The four lowest ⁵Pᵉ levels of Fe²²⁺, by Lehmann's method

Fe²²⁺ has four electrons around a clamped point nucleus of charge Z = 26. In the continuum, H = Σᵢ(pᵢ²/2 − 26/rᵢ) + Σᵢ<ⱼ 1/rᵢⱼ hartree. The sector ⁵Pᵉ has spin 2, L = 1 and even parity, with multiplets at E₁ ≤ E₂ ≤ …. Enclose E₁, E₂, E₃ and E₄.

Bounds and ranges are rounded outwards (lower ends down, upper ends up), with c and η rounded up. Gaps and the last table's ranges come from the printed numbers.

For a large nuclear charge Z, first-order perturbation theory gives:
order as Z → ∞ | configuration | energy | at Z = 26
1 | 1s2s2p² | −(7/8)Z² + 1.0691Z | −563.70
2 | 98.2% 1s2s2p3p, 1.3% 1s2p²3s and 0.5% 1s2p²3d | −(29/36)Z² + 0.8332Z | −522.89
3 | 97.9% 1s2p²3s, 1.1% 1s2s2p3p and 1.0% 1s2p²3d | −(29/36)Z² + 0.8765Z | −521.77
4 | 98.4% 1s2p²3d, 0.9% 1s2p²3s and 0.7% 1s2s2p3p | −(29/36)Z² + 0.9370Z | −520.19
5 | 99.4% 1s2s2p4p, 0.4% 1s2p²4s and 0.2% 1s2p²4d | −(25/32)Z² + 0.7147Z | −509.54

Lehmann's method needs a proved count of the ⁵Pᵉ levels below some ρ. Bazley's inequality 1/r₁₂ ≥ P(P r₁₂ P)⁻¹P gives solvable Hamiltonians below H, where P projects on pairs from a set of hydrogenic and compact Slater-type orbitals. All omitted orbitals of each l are lowered to the first of them (marked ≥) and feel no repulsion, so the lowest state that uses one is infinitely degenerate, and caps every bound.
orbitals | states | cap (core + omitted orbitals) | E₁ ≥ | E₂ ≥ | E₃ ≥ | E₄ ≥ | E₅ ≥
no repulsion | – | – | −591.5 | −544.556 | −544.556 | −544.556 | −528.125
1s–4s, 2p–4p, 3d–4d | 234 | ⁴P° + ≥5p at −507.934 | −566.927 | −525.568 | −524.511 | −523.185 | −511.943
1s–4s, 2p–4p, 3d–4d + 5 compact | 1449 | ⁴P° + ≥5p at −506.688 | −564.662 | −523.702 | −522.635 | −521.521 | −510.359
1s–5s, 2p–5p, 3d–4d + 9 compact | 6322 | ⁴Pᵉ + ≥5d at −504.927 | −564.511 | −523.570 | −522.464 | −521.197 | −510.114
1s–5s, 2p–5p, 3d–4d + 25 compact | 81238 | ⁴Pᵉ + ≥5d at −504.861 | −564.416 | −523.479 | −522.369 | −520.994 | −510.015

From above, 550 Gaussians exp(−Σ aᵢⱼ rᵢ·rⱼ) times one component of u × v, with u and v linear in the rᵢ, projected on ⁵Pᵉ, give E₁ ≤ −564.3706, E₂ ≤ −523.445, E₃ ≤ −522.330 and E₄ ≤ −520.931. E₁ and E₂ are at least 40 apart; E₂ and E₃ are at least 1.0 apart; E₃ and E₄ are at least 1.3 apart; E₄ and E₅ are at least 10 apart. So exactly four levels lie below ρ = −510.015.

If (H − x)(H − ρ)/(H + c) is negative on a j-dimensional trial space, with H + c > 0, at least j levels lie between x and ρ. For normalized Ritz vectors ψᵢ with values Uᵢ, the inverse is needed only on Rᵢ = (H − Uᵢ)ψᵢ, and only from above (Goerisch). Split H into kinetic and potential energy, T + V. In this sector H ≥ −564.416, so a dilation gives 0.76T + V ≥ −564.416/0.76. Hence H + c ≥ 0.24(T + 40) for c = 753 ≥ 0.24 × 40 + 564.416/0.76. Heat kernels then give a matrix η ≥ ⟨Rᵢ,(T + 40)⁻¹Rⱼ⟩. As (ρ + c)/0.24 ≤ 1020, level i loses about 1020ηᵢᵢ/(ρ − Uᵢ) while that is well below the spacings. Otherwise a higher vector's loss can drag down the levels beneath it. The proved bounds solve the whole 4×4 problem, in ball arithmetic.
30 Gaussians (6.6 s): U = −563.400, −522.427, −521.112, −509.215. The last isn't below ρ, so this count gives no lower bound.
90 Gaussians (34 s): U = −564.334, −523.381, −522.258, −509.922. The last isn't below ρ, so this count gives no lower bound.
250 Gaussians (240 s):
  U₁ = −564.361, ‖R₁‖² = 6820, η₁₁ = 0.00933, proved E₁ ≥ −564.536
  U₂ = −523.428, ‖R₂‖² = 11500, η₂₂ = 0.0180, proved E₂ ≥ −526.41
  U₃ = −522.315, ‖R₃‖² = 10700, η₃₃ = 0.0157, proved E₃ ≥ −524.77
  U₄ = −520.871, ‖R₄‖² = 13500, η₄₄ = 0.0596, proved E₄ ≥ −523.51
550 Gaussians (1200 s):
  U₁ = −564.3706, ‖R₁‖² = 4360, loss ≈ 1020 × 0.00143/54.4 = 0.027, proved E₁ ≥ −564.3973
  U₂ = −523.445, ‖R₂‖² = 4150, loss ≈ 1020 × 0.00285/13.4 = 0.22, proved E₂ ≥ −523.662
  U₃ = −522.330, ‖R₃‖² = 3610, loss ≈ 1020 × 0.00258/12.3 = 0.21, proved E₃ ≥ −522.554
  U₄ = −520.931, ‖R₄‖² = 6040, loss ≈ 1020 × 0.0113/10.9 = 1.1, proved E₄ ≥ −521.97

Lower bounds with 550 Gaussians, and gaps relative to binding energies of about 71.3, 30.4, 29.3 and 27.9:
method | E₁ | E₂ | E₃ | E₄
comparison Hamiltonian | −564.416 (0.064%) | −523.479 (0.11%) | −522.369 (0.13%) | −520.994 (0.23%)
Lehmann without the weight 1/(H + c) | −1077 (719%) | −877 (1200%) | −780 (879%) | −634 (405%)
one vector, ρ = the next comparison level | −564.4039 (0.047%) | −525.94 (8.2%) | −524.18 (6.3%) | −521.98 (3.8%)
one vector, ρ = the bound just proved for the level above | no bound | no bound | −529.16 (23%) | −521.98 (3.8%)
all four vectors together | −564.3973 (0.037%) | −523.662 (0.71%) | −522.554 (0.76%) | −521.97 (3.7%)
For E₁, moving ρ from −523.479 to −510.015 by including the higher vectors narrows the gap by a factor of 1.2.

A core with L = 0 and even parity can't couple with a free electron to Pᵉ. The ⁵Pᵉ continuum starts at the lowest ⁴P° level of Fe²³⁺, which a separate calculation puts in [−493.036, −493.034]. The best enclosures follow, with each binding energy also written as 264.5/ν². The last two columns are the trial states', and uncertified.
i | Eᵢ | Eᵢ − E₁ | binding | ν | ⟨Σrᵢ⟩ | repulsion
1 | [−564.3973, −564.3706] | 0 | [71.334, 71.364] | [1.92518, 1.92560] | 0.706 | 26.46
2 | [−523.479, −523.445] | [40.891, 40.953] | [30.409, 30.445] | [2.9475, 2.9493] | 1.02 | 20.55
3 | [−522.369, −522.330] | [42.001, 42.068] | [29.294, 29.335] | [3.0027, 3.0049] | 1.02 | 21.65
4 | [−520.994, −520.931] | [43.376, 43.467] | [27.895, 27.960] | [3.0757, 3.0793] | 0.914 | 22.86